Contact forces on a line: energy bounds for AAAABB with masses 3 : 1

Particles on a continuous line, at zero total momentum, have H = Σpᵢ²/2mᵢ − Σgᵢⱼ δ(xᵢ − xⱼ), with ħ = 1, masses m_A = 3 and m_B = 1, and couplings g_AA = 0, g_AB = 2 and g_BB = 3. Like particles are bosons. Bound the bottom E of the spectrum of AAAABB, and test its stability.

Bounds given as decimals are rounded outwards (lower ones down, upper ones up), and decimal values of ε down. Percentages come from the printed numbers.

Pairs. If the kinetic energy is shared out as Σaᵢⱼpᵢⱼ², with pᵢⱼ conjugate to xᵢ − xⱼ, each attractive pair contributes at least −g²/4a. With μ the reduced mass, the naive a = 1/(10μ) drops the pairs' overall motion, and Hall and Post's a = (mᵢ + mⱼ)/(2μΣm) does not. Their optimized version also mixes spectators' momenta into each pᵢⱼ (particles are numbered alphabetically). Percentages are gaps to the best upper bound, relative to its size.
The attractive pairs AB and BB get a = (2/15, 1/5) and E ≥ 8 × (−15/2) − 45/4 = −285/4 (174%), or a = (4/21, 1/7) and E ≥ 8 × (−21/4) − 63/4 = −231/4 (122%). With p₁₅ = (p₁ − p₅)/2 − (1/32)(p₂ + p₃ + p₄) and p₅₆ = (p₅ − p₆)/2, the shares can be a = (0.29497, 0.41004), rounded down, and E ≥ −32.61 (25%).

Orderings. Cut space into the orderings of the particles, and split each contact's g into shares y and y′ for the two orderings that meet there. In one ordering, give the particles numbers u that step up by y from left to right. Completing the squares |∂ᵢΨ + 2mᵢuᵢΨ|², with Σmu shifted to 0, absorbs those shares and leaves the energy ε = −2[Σmu² − (Σmu)²/Σm], so E ≥ min ε. One choice is y = g/2. Another is Barta's, 2mᵢuᵢ = −∂ᵢ ln ψ for ψ = exp(−Σκᵢⱼ|xᵢ − xⱼ|) with κ = μg, and then ε is ψ's local energy. Mirror images are counted together.
Here κ = 0 (AA), 3/2 (AB) and 3/2 (BB).
ordering | ε for y = g/2 | 2mu from ψ | its ε
AAAABB | −51/4 | −3, −3, −3, −3, 9/2, 15/2 | −177/4
AAABAB | −208/7 | −3, −3, −3, 3/2, 0, 15/2 | −135/4
AAABBA | −60 | −3, −3, −3, 3/2, 9/2, 3 | −69/4
AABAAB | −220/7 | −3, −3, −3/2, 0, 0, 15/2 | −129/4
AABABA | −496/7 | −3, −3, −3/2, 0, 9/2, 3 | −63/4
AABBAA | −303/4 | −3, −3, −3/2, 3/2, 3, 3 | −33/4
ABAAAB | −160/7 | −3, −9/2, 0, 0, 0, 15/2 | −159/4
ABAABA | −52 | −3, −9/2, 0, 0, 9/2, 3 | −93/4
BAAAAB | −4 | −15/2, 0, 0, 0, 0, 15/2 | −225/4
Halving is limited by AABBAA, where u = (0, 0, 1, 5/2, 7/2, 7/2) and E ≥ −2[323/4 − (49/2)²/14] = −303/4 (191%). Barta's choice is limited by BAAAAB, and gives E ≥ −225/4 (116%).

Best shares. Maximizing min ε, with y + y′ ≥ g at each contact, is a convex problem, whose solution is rounded here. The last column compares its multipliers with the orderings' probabilities in the best one-term trial state, each rounded so that they add up to 1.
ordering | y | ε | probability
AAAABB | 0, 0, 0, 1.97, 1.5 | −27.62 | 0.144 / 0.110
AAABAB | 0, 0, 1.07, 0.03, 2.6 | −27.63 | 0.143 / 0.123
AAABBA | 0, 0, 1.14, 1.5, −0.6 | −27.51 | 0.112 / 0.153
AABAAB | 0, 0.21, 0.93, 0, 2.65 | −27.63 | 0.143 / 0.127
AABABA | 0, 0.23, 0.86, 1.72, −0.65 | −27.66 | 0.116 / 0.157
AABBAA | 0, 0.28, 1.5, 0.28, 0 | −27.72 | 0.053 / 0.081
ABAAAB | −0.63, 1.79, 0, 0, 2.65 | −27.55 | 0.146 / 0.123
ABAABA | −0.65, 1.77, 0, 1.77, −0.65 | −27.59 | 0.062 / 0.076
BAAAAB | 2.63, 0, 0, 0, 2.63 | −27.67 | 0.081 / 0.050
So E ≥ −27.72, and with six decimals in y, E ≥ −27.61 (6.0%, 0.09 s).

Upper bounds. The state exp(−Σ c × gap between neighbours) is continuous if each rate c depends only on the two groups that the gap separates, and an ordering then has weight Π1/c, as does its mirror image.
Barta's ψ has c = 3 (A|AAABB), 15/2 (B|AAAAB), 6 (AA|AABB), 15/2 (AB|AAAB), 12 (BB|AAAA), 9 (AAA|ABB) and 15/2 (AAB|AAB), and the weighted mean of its ε gives E ≤ −22.53. Rates (5.1, 6.3, 8.6, 8.9, 10, 10, 9.7) give −25.67, and a sum of six such terms gives −26.05 (3.4 s).

Result. The same method bounds the fragments, whose energies are the break-up thresholds. For the whole cluster, −27.61 ≤ E ≤ −26.05. The thresholds obey E(AAABB) ≥ −20.05, E(AABB) + E(AA) ≥ −13.14, E(AAAAB) ≥ −8.81 and E(AAAB) + E(AB) ≥ −7.58, and the rest are no lower than the last, so AAAABB is stable by at least 6.0.